Rydberg blockade on a king's graph with vacancies (14 atoms), at detuning Δ = 4

14 atoms sit on a square grid of spacing 1 (dots are empty):
  1  2  .  3  4
  5  6  7  8  9
 10 11 12 13 14
A radius of 1.6 blockades 33 pairs. No such pair may be doubly excited. In units of half the Rabi frequency, H = −Σ σˣᵢ − Δk on the allowed configurations, where k counts excited atoms and Δ = 4. Bound the lowest energy E₀.

Bounds, including those on Hψ/ψ, ⟨k⟩ and the cliques' levels, are rounded outwards (lower ones down, upper ones up). Widths come from the printed bounds.

Keeping the blockade only inside the cliques {1,2,5}, {3,4}, {6,7,11,12}, {8,9,13,14}, {10} enlarges the space, which can only lower the energy. Each clique is then a superatom whose drive grows as √size, with lowest level −(4 + √(16 + 4×4))/2 > −4.829, −(4 + √(16 + 4×3))/2 > −4.646, −(4 + √(16 + 4×2))/2 > −4.45 and −(4 + √(16 + 4×1))/2 > −4.237, so E₀ ≥ −2×4.829 − 4.646 − 4.45 − 4.237 = −22.991.

Off-diagonal elements are ≤ 0, so E₀ ≥ min Hψ/ψ for any ψ > 0 (Barta). The N(k) configurations with k excitations leave at most F(k) atoms free to be excited. Take ψ = 1.64ᵏ. Then Hψ/ψ (last column) is lowest for an excited set that leaves the most free:
k | N | such a set | its free atoms | F | −k/1.64 − 4k − 1.64F ≥
0 | 1 | {} | {1…14} | 14 | −22.96
1 | 14 | {1} | {3,4,7…14} | 10 | −21.01
2 | 58 | {1,10} | {3,4,7,8,9,12,13,14} | 8 | −22.34
3 | 79 | {1,4,10} | {7,12,13,14} | 4 | −20.39
4 | 38 | {1,4,10,14} | {7,12} | 2 | −21.72
5 | 5 | {1,3,10,12,14} | {} | 0 | −23.05
So this ψ gives E₀ ≥ −23.05. From above, ψ = 5.7ᵏ weights the rows by N×32.49ᵏ, mostly k = 3 (1.2%), k = 4 (18.7%) and k = 5 (80.0%). The unrounded weights give ⟨k⟩ ≥ 4.7879, so E₀ ≤ −(4 + 2/5.7)⟨k⟩ ≤ −20.83.

Now let ψ be any function of k. Barta gives E₀ ≥ −22.28 if every ratio r(k) = ψ(k+1)/ψ(k) has F(k)r(k) ≤ 22.28 − 4k − k/r(k−1). Rounding each down:
  r(0) = 22.28/14 → 1.591
  r(1) = (22.28 − 4 − 1/1.591)/10 → 1.765
  r(2) = (22.28 − 8 − 2/1.765)/8 → 1.643
  r(3) = (22.28 − 12 − 3/1.643)/4 → 2.113
  r(4) = (22.28 − 16 − 4/2.113)/2 → 2.193
and finally 22.28 − 20 − 5/2.193 ≈ 0.000018 ≥ 0. This is a tridiagonal eigenproblem with squared off-diagonals (k+1)F(k) = 14, 20, 24, 16, 10. Rayleigh's upper bound replaces F(k) by its mean (k+1)N(k+1)/N(k), giving 14, 2²×58/14 ≈ 16.6, 3²×79/58 ≈ 12.3, 4²×38/79 ≈ 7.70, 5²×5/38 ≈ 3.29.

Or each excited atom brings its own factor:
atoms | neighbours | factor | true occupation ≈
1, 4 | 1: {2,5,6} | 2.22 | 0.55
10, 14 | 10: {5,6,11} | 3.53 | 0.95
2, 3 | 2: {1,5,6,7} | 2.22 | 0.36
5, 9 | 5: {1,2,6,10,11} | 0.21 | 0.0002
11, 13 | 11: {5,6,7,10,12} | 0.4 | 0.0002
12 | 12: {6,7,8,11,13} | 2.22 | 0.86
6, 8 | 6: {1,2,5,7,10,11,12} | 0.14 | <0.0001
7 | 7: {2,3,6,8,11,12,13} | 2.22 | 0.07
Of the 195 configurations, none is worse than the first of these three:
  {6,8} excited, none free: −8 − 2/0.14 ≥ −22.286
  {2,8,11} excited, none free: −12 − 1/2.22 − 1/0.14 − 1/0.4 ≥ −22.094
  {1,8,11} excited, none free: −12 − 1/2.22 − 1/0.14 − 1/0.4 ≥ −22.094
So E₀ ≥ −22.286, against −23.05 with one factor.

Barta's and Rayleigh's bounds, each optimized separately, with parameters counted after symmetry and widths relative to the 1.6446 that driving provably gains below −20:
  ψ(k), from the two tridiagonal eigenvalues (5 parameters): [−22.2796, −20.8508], 87%
  a factor per excited atom (8 parameters): [−21.9152, −21.6300], 17%
  × a function of k (12 parameters): [−21.8410, −21.6301], 13%
  × a factor per free atom (18 parameters, 0.1 s): [−21.6832, −21.6433], 2.4%
  × pair factors at distance 2 in the blockade graph (31 parameters, 0.1 s): [−21.6653, −21.6440], 1.3%
  eigenvector (all 195 configurations): [−21.6447, −21.6446]

Eigenvectors also give E₀ ≥ −20.4879 at Δ = 3.75 and −22.8105 at 4.25. By concavity in Δ, the ground state's ⟨k⟩ lies between 4(21.6446 − 20.4879) = 4.6268 and 4(22.8105 − 21.6446) = 4.6636. So a measurement finds one of the 5 maximum independent sets with probability ≥ ⟨k⟩ − 4 ≥ 0.6268 (numerically 0.69).